LiHe₄¹⁰⁺ as an even chain of five: a lower bound from the local energy, built term by term

An electron moves around these fixed nuclei, with positions (x, y, z) in bohr:
  1: charge 3 at (0, 0, −1.63)
  2: charge 2 at (0, 0, −0.43)
  3: charge 2 at (0, 0, 0.77)
  4: charge 2 at (0, 0, 1.97)
  5: charge 2 at (0, 0, 3.17)
E is the ground-state energy. In atomic units, without the constant repulsion between the nuclei, H = −∇²/2 + V, where V is the sum over the nuclei of −(charge)/(distance from the nucleus). Write Δ for ∇².
A variational calculation with many Gaussians gives E ≈ −8.25 (computed). The task is to prove a lower bound without a basis set.

Terms that are alike share a coefficient, and are written as sums:
  Σ is over all the nuclei
  Σ_A is over nucleus 1
  Σ_B is over nucleus 2
  Σ_C is over nucleus 3
  Σ_D is over nucleus 4
  Σ_F is over nucleus 5
  Σ_K is over the pair (1, 2), 1.2 apart
  Σ_L is over the pair (2, 3), 1.2 apart
  Σ_M is over the pair (3, 4), 1.2 apart
  Σ_N is over the pair (4, 5), 1.2 apart
Inside a sum, a is the electron's distance from the first nucleus and b from the second. So |∇a| = 1 and Δa = 2/a, and c = ∇a·∇b is the cosine of the angle between the directions to the two nuclei. Also r² = x² + y² + z².

The local energy of φ = exp(−S) is
  W = Hφ/φ = V + ΔS/2 − |∇S|²/2.
For any state ψ, integration by parts gives ⟨ψ|H − W|ψ⟩ = ∫|∇ψ − ψ∇φ/φ|²/2 ≥ 0, so E ≥ inf W (Barta's inequality). Here S must be finite inside the region. It may have cusps, but no kink across a surface, which would add a delta function to W. W is concave in the coefficients of S, so optimizing them is a convex problem with one constraint for each configuration, and only a few constraints are active. Adding a multiple of f to S changes W at the rate Δf/2 − ∇S·∇f. It can raise the best bound by at most its coefficient times the sum of these rates, weighted by the active constraints' Lagrange multipliers. Limits are for ε → 0⁺. Where W diverges, the constraint is that its leading coefficient is not negative, and the rates are those of that coefficient. The rates use the printed coefficients. Multipliers and optimized values are only computed. The multipliers add up to 1, apart from those where W diverges, and negligible ones are left out. “Proved” means that W ≥ the bound was verified for all configurations by interval arithmetic on boxes, with 1/r as a coordinate far away, and with each pole bounded through its coefficient. Proved bounds are rounded down, and the gaps and their percentages come from the bounds and E as printed.

Start with S = α Σ_A(a) + β Σ_B(a) + γ Σ_C(a) + δ Σ_D(a) + η Σ_F(a), a product of orbitals on all the nuclei. W's poles at the nuclei must not be negative, so α ≥ 3, β ≥ 2, γ ≥ 2, δ ≥ 2 and η ≥ 2. But far away all the ∇a are parallel, so |∇S|² tends to at least 121, and the best bound is only −121/2. S needs each cusp only near its own nucleus.

Each new term comes from a scan of simple ones, with additive constants sized from the variational calculation. Every candidate in turn is added, with all the coefficients roughly optimized, and one is picked by how close its bound comes to the computed E, with a penalty for a long formula. The other candidates shown are sampled afterwards, favouring those that gain, but leaving out any that beat it or nearly tie. Pairs of the candidates shown are tried too, though some may be skipped. A pair is kept only if it looks clearly better than those tried that include the term picked and have no tiny coefficient. The search also tries dropping a term that it added earlier, or changing any additive constant in it. These tries are reported only when they are adopted.

Round 1. About 400 candidates are tried for a term ζf, including these:
  f = Σ_L(ln(0.2 + ab)), Δf = Σ_L(2a/(b(0.2 + ab)) + 2b/(a(0.2 + ab)) + 2c/(0.2 + ab) − a²/(0.2 + ab)² − b²/(0.2 + ab)² − 2abc/(0.2 + ab)²).
  f = Σ_A(ln(0.5 + a)), Δf = Σ_A(2/(a(0.5 + a)) − 1/(0.5 + a)²).
  f = Σ_M(1/(1 + ab)), Δf = Σ_M(−2a/(b(1 + ab)²) − 2b/(a(1 + ab)²) − 2c/(1 + ab)² + 2a²/(1 + ab)³ + 2b²/(1 + ab)³ + 4abc/(1 + ab)³).
  f = ln(Σ(exp(−1.5a))), for which, with m for the sum, ∇m = Σ((−1.5 exp(−1.5a))∇a), Δm = Σ((2.25 − 3/a) exp(−1.5a)) and Δf = Δm/m − |∇m|²/m².
  f = Σ_A(ln(2 + a)), Δf = Σ_A(2/(a(2 + a)) − 1/(2 + a)²).
With all the coefficients optimized again:
  f | best ζ | bound
  Σ_L(ln(0.2 + ab)) | 1.7 | −15.7
  Σ_A(ln(0.5 + a)) | 0.0053 | −60.5
  Σ_M(1/(1 + ab)) | −8.2 | −14.6
  ln(Σ(exp(−1.5a))) | −2.0 | −8.7
  Σ_A(ln(2 + a)) | no gain (meaning under about 1% of what is left to gain)
Keep ln(Σ(exp(−1.5a))), so that S = α Σ_A(a) + β Σ_B(a) + γ Σ_C(a) + δ Σ_D(a) + η Σ_F(a) + ζ ln(Σ(exp(−1.5a))).
With ζ = −2.03, η = −0.2, δ = 0.04, γ = 0.08, β = −0.07 and α = 0.53, E ≥ −8.68 is proved, which leaves a gap of 0.43 to the computed E.
At the optimum, the active constraints are:
  (1) (0.323, 0, −1.592), 0.33 from nucleus 1: multiplier 0.91
  (2) (0, 0, −0.23), 0.20 from nucleus 2: multiplier 0.08
  (3) (0, 0, 2.19), 0.22 from nucleus 4: multiplier 0.01

Round 2. About 380 candidates are tried for a term κf, including these:
  f = Σ_N((a − b)²/(a + b)²), Δf = Σ_N(4(a − b)/(a(a + b)²) − 4(a − b)/(b(a + b)²) + 4(1 − c)/(a + b)² − 4(a − b)²/(a(a + b)³) − 4(a − b)²/(b(a + b)³) + 12(1 + c)(a − b)²/(a + b)⁴).
  f = ln(Σ_A(exp(−2.5a)) + Σ_B(exp(−2.5a)) + Σ_C(exp(−2.5a)) + Σ_D(exp(−2.5a)) + 0.2 Σ_F(exp(−2.5a))).
  f = Σ_L(b/(0.5 + a)), Δf = Σ_L(2/(b(0.5 + a)) − 2b/(a(0.5 + a)²) − 2c/(0.5 + a)² + 2b/(0.5 + a)³).
  f = ln(2 Σ_A(exp(−2.5a)) + Σ_B(exp(−2.5a)) + Σ_C(exp(−2.5a)) + Σ_D(exp(−2.5a)) + Σ_F(exp(−2.5a))).
  f = ln(5 Σ_A(exp(−4a)) + Σ_B(exp(−4a)) + Σ_C(exp(−4a)) + Σ_D(exp(−4a)) + Σ_F(exp(−4a))).
  f = ln(Σ_A(exp(−2.5a)) + Σ_B(exp(−2.5a)) + Σ_C(exp(−2.5a)) + Σ_D(exp(−2.5a)) + 0.5 Σ_F(exp(−2.5a))).
  f = Σ_A(a²/(2 + a)), Δf = Σ_A(6/(2 + a) − 6a/(2 + a)² + 2a²/(2 + a)³).
With all the coefficients optimized again:
  f | rates at (1), (2), (3) | weighted sum | best κ | bound
  Σ_N((a − b)²/(a + b)²) | 0.0057, −0.078, 0.70 | 0.0059 | no gain
  ln(Σ_A(exp(−2.5a)) + Σ_B(exp(−2.5a)) + Σ_C(exp(−2.5a)) + Σ_D(exp(−2.5a)) + 0.2 Σ_F(exp(−2.5a))) | 0.23, −5.4, −4.3 | −0.27 | −0.59 | −8.52
  Σ_L(b/(0.5 + a)) | 0.17, 3.6, −0.33 | 0.44 | 0.038 | −8.66
  ln(2 Σ_A(exp(−2.5a)) + Σ_B(exp(−2.5a)) + Σ_C(exp(−2.5a)) + Σ_D(exp(−2.5a)) + Σ_F(exp(−2.5a))) | −0.037, −5.1, −3.7 | −0.48 | −0.60 | −8.40
  ln(5 Σ_A(exp(−4a)) + Σ_B(exp(−4a)) + Σ_C(exp(−4a)) + Σ_D(exp(−4a)) + Σ_F(exp(−4a))) | −0.49, −9.6, −6.8 | −1.3 | −0.17 | −8.47
  ln(Σ_A(exp(−2.5a)) + Σ_B(exp(−2.5a)) + Σ_C(exp(−2.5a)) + Σ_D(exp(−2.5a)) + 0.5 Σ_F(exp(−2.5a))) | 0.23, −5.4, −4.0 | −0.26 | −0.59 | −8.52
  Σ_A(a²/(2 + a)) | 0.36, −0.84, −2.0 | 0.24 | 0.43 | −8.58
Keep ln(2 Σ_A(exp(−2.5a)) + Σ_B(exp(−2.5a)) + Σ_C(exp(−2.5a)) + Σ_D(exp(−2.5a)) + Σ_F(exp(−2.5a))), so that S = α Σ_A(a) + β Σ_B(a) + γ Σ_C(a) + δ Σ_D(a) + η Σ_F(a) + ζ ln(Σ(exp(−1.5a))) + κ ln(2 Σ_A(exp(−2.5a)) + Σ_B(exp(−2.5a)) + Σ_C(exp(−2.5a)) + Σ_D(exp(−2.5a)) + Σ_F(exp(−2.5a))).
With κ = −0.6, ζ = −0.87, η = −0.08, δ = 0.14, γ = 0.22, β = −0.21 and α = 0.53, E ≥ −8.409 is proved, which leaves a gap of 0.16.
At the optimum, the active constraints are:
  (1) (0.35, 0, −1.43), 0.40 from nucleus 1: multiplier 0.493
  (2) (0, 0, −1.86), 0.23 from nucleus 1: multiplier 0.23
  (3) (0.14, 0, −0.08), 0.38 from nucleus 2: multiplier 0.11
  (4) (0.28, 0, −1.14), 0.56 from nucleus 1: multiplier 0.08
  (5) (0.58, 0, 1.05), 0.64 from nucleus 3: multiplier 0.08
  (6) (0, 0, 2.31), 0.34 from nucleus 4: multiplier 0.007

Round 3. About 380 candidates are tried for a term νf, including these:
  f = Σ_M(b/(0.2 + a)), Δf = Σ_M(2/(b(0.2 + a)) − 2b/(a(0.2 + a)²) − 2c/(0.2 + a)² + 2b/(0.2 + a)³).
  f = ln(Σ_A(exp(−2.5a)) + Σ_B(exp(−2.5a)) + 2 Σ_C(exp(−2.5a)) + Σ_D(exp(−2.5a)) + Σ_F(exp(−2.5a))).
  f = ln(Σ_A(exp(−1.5a)) + Σ_B(exp(−1.5a)) + Σ_C(exp(−1.5a)) + 2 Σ_D(exp(−1.5a)) + Σ_F(exp(−1.5a))).
  f = Σ_A(a²/(2 + a)).
  f = Σ_L(1/(a + b)), Δf = Σ_L(−2/(a(a + b)²) − 2/(b(a + b)²) + 4(1 + c)/(a + b)³).
With all the coefficients optimized again:
  f | rates at (1), (2), (3), (4), (5), (6) | weighted sum | best ν | bound
  Σ_M(b/(0.2 + a)) | −0.073, 0.38, −1.7, −0.24, 3.3, 0.32 | 0.11 | 0.019 | −8.402
  ln(Σ_A(exp(−2.5a)) + Σ_B(exp(−2.5a)) + 2 Σ_C(exp(−2.5a)) + Σ_D(exp(−2.5a)) + Σ_F(exp(−2.5a))) | 1.0, −1.9, −1.1, 0.54, 2.5, −0.70 | 0.17 | 0.22 | −8.386
  ln(Σ_A(exp(−1.5a)) + Σ_B(exp(−1.5a)) + Σ_C(exp(−1.5a)) + 2 Σ_D(exp(−1.5a)) + Σ_F(exp(−1.5a))) | 0.334, −0.477, −1.05, −0.369, 1.11, −0.862 | −0.0073 | −1.3 | −8.398
  Σ_A(a²/(2 + a)) | 0.25, 0.55, −0.35, 0.29, −0.66, −1.7 | 0.17 | 0.43 | −8.354
  Σ_L(1/(a + b)) | −0.042, 0.41, −2.1, −0.22, 0.67, 0.24 | −0.12 | −0.056 | −8.401
Keep Σ_A(a²/(2 + a)), so that S = α Σ_A(a) + β Σ_B(a) + γ Σ_C(a) + δ Σ_D(a) + η Σ_F(a) + ζ ln(Σ(exp(−1.5a))) + κ ln(2 Σ_A(exp(−2.5a)) + Σ_B(exp(−2.5a)) + Σ_C(exp(−2.5a)) + Σ_D(exp(−2.5a)) + Σ_F(exp(−2.5a))) + ν Σ_A(a²/(2 + a)).
With ν = 0.43, κ = −0.52, ζ = −1.14, η = 0.5, δ = −0.32, γ = 0.2, β = −0.362 and α = 0.31, E ≥ −8.359 is proved, which leaves a gap of 0.11.
At the optimum, the active constraints are:
  (1) (0.24, 0, −0.14), 0.38 from nucleus 2: multiplier 0.3
  (2) (0.27, 0, −1.37), 0.37 from nucleus 1: multiplier 0.28
  (3) (0, 0, −1.97), 0.34 from nucleus 1: multiplier 0.21
  (4) (0.67, 0, 0.81), 0.67 from nucleus 3: multiplier 0.21
  (5) (ε, 0, −1.63), on nucleus 1: εW → α − 1.25ζ − 2.44κ − 3 (to three digits), multiplier 0.26

Round 4. About 370 candidates are tried for a term τf, including these:
  f = Σ_B(ln(0.2 + a)), Δf = Σ_B(2/(a(0.2 + a)) − 1/(0.2 + a)²).
  f = ln(Σ_A(exp(−4a)) + Σ_B(exp(−4a)) + Σ_C(exp(−4a)) + Σ_D(exp(−4a)) + 0.03 Σ_F(exp(−4a))).
  f = Σ_L((a − b)³), Δf = Σ_L(−6a²/b + 30a + 6b²/a − 30b − 12ac + 12bc).
  f = Σ_C(a²/(0.5 + a)), Δf = Σ_C(6/(0.5 + a) − 6a/(0.5 + a)² + 2a²/(0.5 + a)³).
  f = Σ_L(ab/(2 + a + b)), Δf = Σ_L(2a/(b(2 + a + b)) + 2b/(a(2 + a + b)) + 2c/(2 + a + b) − 2a(2 + c)/(2 + a + b)² − 2b(2 + c)/(2 + a + b)² + 4ab(1 + c)/(2 + a + b)³).
  f = Σ_K(ln(1 + ab)), Δf = Σ_K(2a/(b(1 + ab)) + 2b/(a(1 + ab)) + 2c/(1 + ab) − a²/(1 + ab)² − b²/(1 + ab)² − 2abc/(1 + ab)²).
  f = Σ_K((a − b)²), Δf = Σ_K(12 − 4a/b − 4b/a − 4c).
With all the coefficients optimized again:
  f | rates at (1), (2), (3), (4), (5) | weighted sum | best τ | bound
  Σ_B(ln(0.2 + a)) | 0.23, 1.0, −1.8, −0.61, 0 | −0.16 | −0.012 | −8.353
  ln(Σ_A(exp(−4a)) + Σ_B(exp(−4a)) + Σ_C(exp(−4a)) + Σ_D(exp(−4a)) + 0.03 Σ_F(exp(−4a))) | −2.0, 0.042, 2.1, 5.0, −4.0 | −0.14 | no gain
  Σ_L((a − b)³) | −6.0, 0.78, 1.2, 2.8, 0 | −0.74 | −0.010 | −8.351
  Σ_C(a²/(0.5 + a)) | 1.56, 1.36, −3.01, −0.736, 0 | 0.062 | 0.83 | −8.337
  Σ_L(ab/(2 + a + b)) | 0.17, 0.72, −1.3, −0.41, 0 | −0.11 | −0.71 | −8.329
  Σ_K(ln(1 + ab)) | 0.69, 0.13, −1.2, −0.67, 1.2 | 0.16 | 0.038 | −8.351
  Σ_K((a − b)²) | −3.2, 4.5, −5.5, 0.53, −2.4 | −1.4 | −0.030 | −8.335
Keep Σ_L(ab/(2 + a + b)), so that S = α Σ_A(a) + β Σ_B(a) + γ Σ_C(a) + δ Σ_D(a) + η Σ_F(a) + ζ ln(Σ(exp(−1.5a))) + κ ln(2 Σ_A(exp(−2.5a)) + Σ_B(exp(−2.5a)) + Σ_C(exp(−2.5a)) + Σ_D(exp(−2.5a)) + Σ_F(exp(−2.5a))) + ν Σ_A(a²/(2 + a)) + τ Σ_L(ab/(2 + a + b)).
With τ = −0.7, ν = 0.44, κ = −0.55, ζ = −1.01, η = 0.23, δ = 0.2, γ = −0.02, β = −0.043 and α = 0.398, E ≥ −8.333 is proved, which leaves a gap of 0.083.
At the optimum, the active constraints with the largest multipliers, apart from those where W diverges, are:
  (1) (0.48, 0, −1.46), 0.51 from nucleus 1: multiplier 0.565
  (2) (0.31, 0, −1.16), 0.56 from nucleus 1: multiplier 0.19
  (3) (0, 0, −1.86), 0.23 from nucleus 1: multiplier 0.12
  (4) (0.42, 0, −0.12), 0.52 from nucleus 2: multiplier 0.11

Round 5. About 360 candidates are tried for a term ξf, including these:
  f = ln(Σ_A(exp(−3a)) + Σ_B(exp(−3a)) + Σ_C(exp(−3a)) + 30 Σ_D(exp(−3a)) + Σ_F(exp(−3a))).
  f = Σ_L(b/(0.5 + a)).
  f = Σ_L((a − b)⁴), Δf = Σ_L(8(a − b)³/a − 8(a − b)³/b + 24(1 − c)(a − b)²).
  f = Σ_L(b/(0.2 + a)), Δf = Σ_L(2/(b(0.2 + a)) − 2b/(a(0.2 + a)²) − 2c/(0.2 + a)² + 2b/(0.2 + a)³).
With all the coefficients optimized again:
  f | best ξ | bound
  ln(Σ_A(exp(−3a)) + Σ_B(exp(−3a)) + Σ_C(exp(−3a)) + 30 Σ_D(exp(−3a)) + Σ_F(exp(−3a))) | 0.077 | −8.315
  Σ_L(b/(0.5 + a)) | −0.013 | −8.326
  Σ_L((a − b)⁴) | −0.0047 | −8.328
  Σ_L(b/(0.2 + a)) | −0.0022 | −8.326
Keep ln(Σ_A(exp(−3a)) + Σ_B(exp(−3a)) + Σ_C(exp(−3a)) + 30 Σ_D(exp(−3a)) + Σ_F(exp(−3a))), so that S = α Σ_A(a) + β Σ_B(a) + γ Σ_C(a) + δ Σ_D(a) + η Σ_F(a) + ζ ln(Σ(exp(−1.5a))) + κ ln(2 Σ_A(exp(−2.5a)) + Σ_B(exp(−2.5a)) + Σ_C(exp(−2.5a)) + Σ_D(exp(−2.5a)) + Σ_F(exp(−2.5a))) + ν Σ_A(a²/(2 + a)) + τ Σ_L(ab/(2 + a + b)) + ξ ln(Σ_A(exp(−3a)) + Σ_B(exp(−3a)) + Σ_C(exp(−3a)) + 30 Σ_D(exp(−3a)) + Σ_F(exp(−3a))).
With ξ = 0.08, τ = −0.7, ν = 0.43, κ = −0.63, ζ = −1.045, η = 0.07, δ = 0.47, γ = −0.156, β = −0.03 and α = 0.39, E ≥ −8.319 is proved, which leaves a gap of 0.069.
At the optimum, the active constraints with the largest multipliers, apart from those where W diverges, are:
  (1) (0.46, 0, −1.6), 0.46 from nucleus 1: multiplier 0.546
  (2) (0.44, 0, −0.85), 0.61 from nucleus 2: multiplier 0.29
  (3) (0.4, 0, −0.23), 0.45 from nucleus 2: multiplier 0.15
  (4) (0.19, 0, 1.17), 0.44 from nucleus 3: multiplier 0.008

Round 6. About 350 candidates are tried for a term θf, including these:
  f = Σ_B(1/(0.2 + a²)), Δf = Σ_B(8a²/(0.2 + a²)³ − 6/(0.2 + a²)²).
  f = ln(Σ_A(exp(−1.5a)) + Σ_B(exp(−1.5a)) + 0.1 Σ_C(exp(−1.5a)) + Σ_D(exp(−1.5a)) + Σ_F(exp(−1.5a))).
  f = Σ_L(1/(a² + b²)), Δf = Σ_L(−12/(a² + b²)² + 8a²/(a² + b²)³ + 8b²/(a² + b²)³ + 16abc/(a² + b²)³).
  f = ln(Σ_A(exp(−1.5a)) + Σ_B(exp(−1.5a)) + 30 Σ_C(exp(−1.5a)) + Σ_D(exp(−1.5a)) + Σ_F(exp(−1.5a))).
  f = Σ_N((a − b)⁴), Δf = Σ_N(8(a − b)³/a − 8(a − b)³/b + 24(1 − c)(a − b)²).
  f = √(1 + r²), Δf = 3/√(1 + r²) − r²/((1 + r²)√(1 + r²)).
  f = ln(0.2 Σ_A(exp(−6a)) + Σ_B(exp(−6a)) + Σ_C(exp(−6a)) + Σ_D(exp(−6a)) + Σ_F(exp(−6a))).
With all the coefficients optimized again:
  f | best θ | bound
  Σ_B(1/(0.2 + a²)) | 0.0026 | −8.310
  ln(Σ_A(exp(−1.5a)) + Σ_B(exp(−1.5a)) + 0.1 Σ_C(exp(−1.5a)) + Σ_D(exp(−1.5a)) + Σ_F(exp(−1.5a))) | −0.37 | −8.304
  Σ_L(1/(a² + b²)) | no gain
  ln(Σ_A(exp(−1.5a)) + Σ_B(exp(−1.5a)) + 30 Σ_C(exp(−1.5a)) + Σ_D(exp(−1.5a)) + Σ_F(exp(−1.5a))) | 0.057 | −8.314
  Σ_N((a − b)⁴) | no gain
  √(1 + r²) | 0.082 | −8.314
  ln(0.2 Σ_A(exp(−6a)) + Σ_B(exp(−6a)) + Σ_C(exp(−6a)) + Σ_D(exp(−6a)) + Σ_F(exp(−6a))) | −0.0028 | −8.311
Keep ln(Σ_A(exp(−1.5a)) + Σ_B(exp(−1.5a)) + 0.1 Σ_C(exp(−1.5a)) + Σ_D(exp(−1.5a)) + Σ_F(exp(−1.5a))), so that S = α Σ_A(a) + β Σ_B(a) + γ Σ_C(a) + δ Σ_D(a) + η Σ_F(a) + ζ ln(Σ(exp(−1.5a))) + κ ln(2 Σ_A(exp(−2.5a)) + Σ_B(exp(−2.5a)) + Σ_C(exp(−2.5a)) + Σ_D(exp(−2.5a)) + Σ_F(exp(−2.5a))) + ν Σ_A(a²/(2 + a)) + τ Σ_L(ab/(2 + a + b)) + ξ ln(Σ_A(exp(−3a)) + Σ_B(exp(−3a)) + Σ_C(exp(−3a)) + 30 Σ_D(exp(−3a)) + Σ_F(exp(−3a))) + θ ln(Σ_A(exp(−1.5a)) + Σ_B(exp(−1.5a)) + 0.1 Σ_C(exp(−1.5a)) + Σ_D(exp(−1.5a)) + Σ_F(exp(−1.5a))).
With θ = −0.37, ξ = 0.08, τ = −0.4, ν = 0.46, κ = −0.61, ζ = −0.727, η = 0.25, δ = 0.158, γ = 0.0008, β = −0.201 and α = 0.364, E ≥ −8.305 is proved, which leaves a gap of 0.055.

In all, S = 0.364 Σ_A(a) − 0.201 Σ_B(a) + 0.0008 Σ_C(a) + 0.158 Σ_D(a) + 0.25 Σ_F(a) − 0.727 ln(Σ(exp(−1.5a))) − 0.61 ln(2 Σ_A(exp(−2.5a)) + Σ_B(exp(−2.5a)) + Σ_C(exp(−2.5a)) + Σ_D(exp(−2.5a)) + Σ_F(exp(−2.5a))) + 0.46 Σ_A(a²/(2 + a)) − 0.4 Σ_L(ab/(2 + a + b)) + 0.08 ln(Σ_A(exp(−3a)) + Σ_B(exp(−3a)) + Σ_C(exp(−3a)) + 30 Σ_D(exp(−3a)) + Σ_F(exp(−3a))) − 0.37 ln(Σ_A(exp(−1.5a)) + Σ_B(exp(−1.5a)) + 0.1 Σ_C(exp(−1.5a)) + Σ_D(exp(−1.5a)) + Σ_F(exp(−1.5a)))
gives E ≥ −8.305. The gap is 0.67% of the binding energy, −E.